Ground-state bootstrap of a soft mode with three components

On the whole of ℝ³, with ħ = 1, H = ½(p_x² + p_y² + p_z²) + V and
  V = 3(x² + y² + z²) + 0.5(x² + y² + z²)² + 3(x²y² + x²z² + y²z²) + 0.25x − 2x².
Bound the ground energy E₀ on both sides.

Bounds, including derived ones, are rounded outwards (lower ones down, upper ones up). Widths, growth factors and percentages come from the printed numbers, and keep two significant digits.

Expanded, V = 0.5x⁴ + 4x²y² + 4x²z² + 0.5y⁴ + 4y²z² + 0.5z⁴ + x² + 3y² + 3z² + 0.25x. The ground state is invariant under z → −z, y → −y and (y, z) → (z, y). The partial derivatives of V are
  V_x = 2x³ + 8xy² + 8xz² + 2x + 0.25
  V_y = 8x²y + 2y³ + 8yz² + 6y
  V_z = 8x²z + 8y²z + 2z³ + 6z
Stationarity, ⟨[H, O]⟩ = 0, gives
  O = xp_x: ⟨p_x²⟩ = 2⟨x⁴⟩ + 8⟨x²y²⟩ + 8⟨x²z²⟩ + 2⟨x²⟩ + 0.25⟨x⟩
  O = yp_y: ⟨p_y²⟩ = 8⟨x²y²⟩ + 2⟨y⁴⟩ + 8⟨y²z²⟩ + 6⟨y²⟩
  O = p_x: 2⟨x³⟩ + 8⟨xy²⟩ + 8⟨xz²⟩ + 2⟨x⟩ + 0.25 = 0
So E₀ = ⟨ε⟩, with ε = 1.5x⁴ + 12x²y² + 12x²z² + 1.5y⁴ + 12y²z² + 1.5z⁴ + 2x² + 6y² + 6z² + 0.375x.

Every state has ⟨O†O⟩ ≥ 0, and the ground state also has ⟨O†[H, O]⟩ ≥ 0, as O cannot lower its energy. For O = ∂_x + W, with a polynomial W, these are ⟨P⟩ ≥ 0 and ⟨N⟩ ≥ 0, where
  P = xV_x + W² − W_x, N = ½V_xx − 2WV_x + 0.5|∇W|², and likewise in the other variables.

From below:
  O = ∂_x + 0.1 + 1.8x: P₁ = 2x⁴ + 8x²y² + 8x²z² + 5.24x² + 0.61x − 1.79
  O = ∂_y + 2.7y − 0.1xy: P₂ = 8.01x²y² + 2y⁴ + 8y²z² − 0.54xy² + 13.29y² + 0.1x − 2.7
  O = ∂_z + 2.7z − 0.1xz: P₃ = 8.01x²z² + 8y²z² + 2z⁴ − 0.54xz² + 13.29z² + 0.1x − 2.7
  ε − 0.5P₁ − 0.5P₂ − 0.5P₃ = 0.5x⁴ + 3.995x²y² + 3.995x²z² + 0.5y⁴ + 4y²z² + 0.5z⁴ + 0.27xy² + 0.27xz² − 0.62x² − 0.645y² − 0.645z² − 0.03x + 3.595
This equals 3.36 + 3.01y²z² + Σ vᵀGv, where the positive pivots of G's Gaussian elimination show that it is a sum of squares:
  v = (z², y², x², x, 1), G = [0.5, 0.495, 0.4825, 0.024, −0.327; 0.495, 0.5, 0.4825, 0.024, −0.327; 0.4825, 0.4825, 0.5, 0, −0.32; 0.024, 0.024, 0, 0.02, −0.015; −0.327, −0.327, −0.32, −0.015, 0.235], pivots ≈ 0.50, 0.010, 0.032, 0.0019, 0.019
  v = (xy, y), G = [3.03, 0.111; 0.111, 0.009], pivots ≈ 3.0, 0.0049
  v = (xz, z), G = [3.03, 0.111; 0.111, 0.009], pivots ≈ 3.0, 0.0049
Hence E₀ ≥ 3.36.

From above:
  O = ∂_x + 2.8x: N₄ = −11.2x⁴ − 44.8x²y² − 44.8x²z² − 8.2x² + 4y² + 4z² − 1.4x + 4.92
  O = ∂_y + 3.5y: N₅ = −56x²y² − 14y⁴ − 56y²z² + 4x² − 39y² + 4z² + 9.125
  O = ∂_z + 3.5z: N₆ = −56x²z² − 56y²z² − 14z⁴ + 4x² + 4y² − 39z² + 9.125
  −ε − 0.22N₄ − 0.16N₅ − 0.16N₆ + 0.02V_x = 0.964x⁴ + 6.816x²y² + 6.816x²z² + 0.74y⁴ + 5.92y²z² + 0.74z⁴ + 0.04x³ + 0.16xy² + 0.16xz² − 1.476x² − 1.28y² − 1.28z² − 0.027x − 3.9974
This equals −4.6 + 4.46y²z² + Σ vᵀGv:
  v = (z², y², x², x, 1), G = [0.74, 0.73, 0.838, 0.0154, −0.645; 0.73, 0.74, 0.838, 0.0154, −0.645; 0.838, 0.838, 0.964, 0.02, −0.74; 0.0154, 0.0154, 0.02, 0.004, −0.0135; −0.645, −0.645, −0.74, −0.0135, 0.6026], pivots ≈ 0.74, 0.020, 0.0086, 0.0030, 0.034
  v = (xy, y), G = [5.14, 0.0646; 0.0646, 0.01], pivots ≈ 5.1, 0.0092
  v = (xz, z), G = [5.14, 0.0646; 0.0646, 0.01], pivots ≈ 5.1, 0.0092
Hence E₀ ≤ 4.6.

Give weight 1 to x, y and z and weight 2 to each momentum. Both conditions, for all O up to a total weight, and stationarity, for products of two such O, form a semidefinite program in the moments. Its least and greatest ⟨H⟩ bound E₀, and its duals are checked exactly. The width between the bounds is relative to the zero-point energy, E₀ − min V ≈ 3.84.

constraints | free moments | lower | upper | width | seconds
⟨V⟩ with position moments only | 9 | −0.0156 | none | — | 0.02
weight 2, without ⟨O†[H, O]⟩ ≥ 0 | 8 | 3.39 | none | — | 0.02
weight 2 (13 operators) | 11 | 3.39 | 4.56 | 0.30 | 0.04
weight 3 (32 operators) | 28 | 3.8201 | 3.844 | 0.0062 | 0.1
weight 4 (71 operators) | 52 | 3.8215880 | 3.82175 | 4.2×10⁻⁵ | 0.6
weight 5 (140 operators) | 97 | 3.82159428 | 3.82159445 | 4.4×10⁻⁸ | 3

Trial states give E₀ ≤ 3.835 (Hartree product) and E₀ ≤ 3.82159431 (24 oscillator states a variable). The bootstrap's upper bound passes the first at weight 4.

With constraints left out at weight 4, each bound's distance from the opposite end of the best interval, [3.82159428, 3.82159431], grows by the factor in brackets:

restriction | lower | upper
momenta appear in no product | 3.8160 (×890) | 4.28 (×2900)
no O above weight 2 mixes variables | 3.52 (×48000) | 4.32 (×3200)
⟨O†O⟩ only without momenta | 3.58 (×38000) | 3.854 (×210)
⟨O†O⟩ only to weight 3 | 3.8202 (×220) | 3.8256 (×26)
no O of weight 4 acts on y or z | 3.8203 (×210) | 3.842 (×130)

The same constraints bound other means. The further columns are uncertified.

mean of | certified at weight 4 | a loose optimum at weight 2, without ⟨O†[H, O]⟩ ≥ 0 | Hartree product state
x | [−0.04492, −0.04483] | −0.038 | −0.043
x² | [0.21343, 0.21356] | 0.28 | 0.21
y² | [0.16045, 0.16050] | 0.19 | 0.16
x²y² | [0.03175, 0.03180] | 0.00026 | 0.033
y²z² | [0.02443, 0.02447] | 0 within 10⁻⁴ | 0.025
x⁴ | [0.13338, 0.13355] | 0.18 | 0.13
p_x² | [1.19099, 1.19128] | 0.91 | 1.20

The covariance of x² and y² is in [−0.002527, −0.002444], so they are anticorrelated. The variance of x is at least 0.211, so the dipole sum rule makes its polarizability at least 4 × 0.211² ≥ 0.178. A Gaussian with variances 0.21, 0.16 and 0.16, centred at (−0.04, 0, 0), gives E₀ ≤ 3.8366, above the best upper bound by 0.39% of the zero-point energy.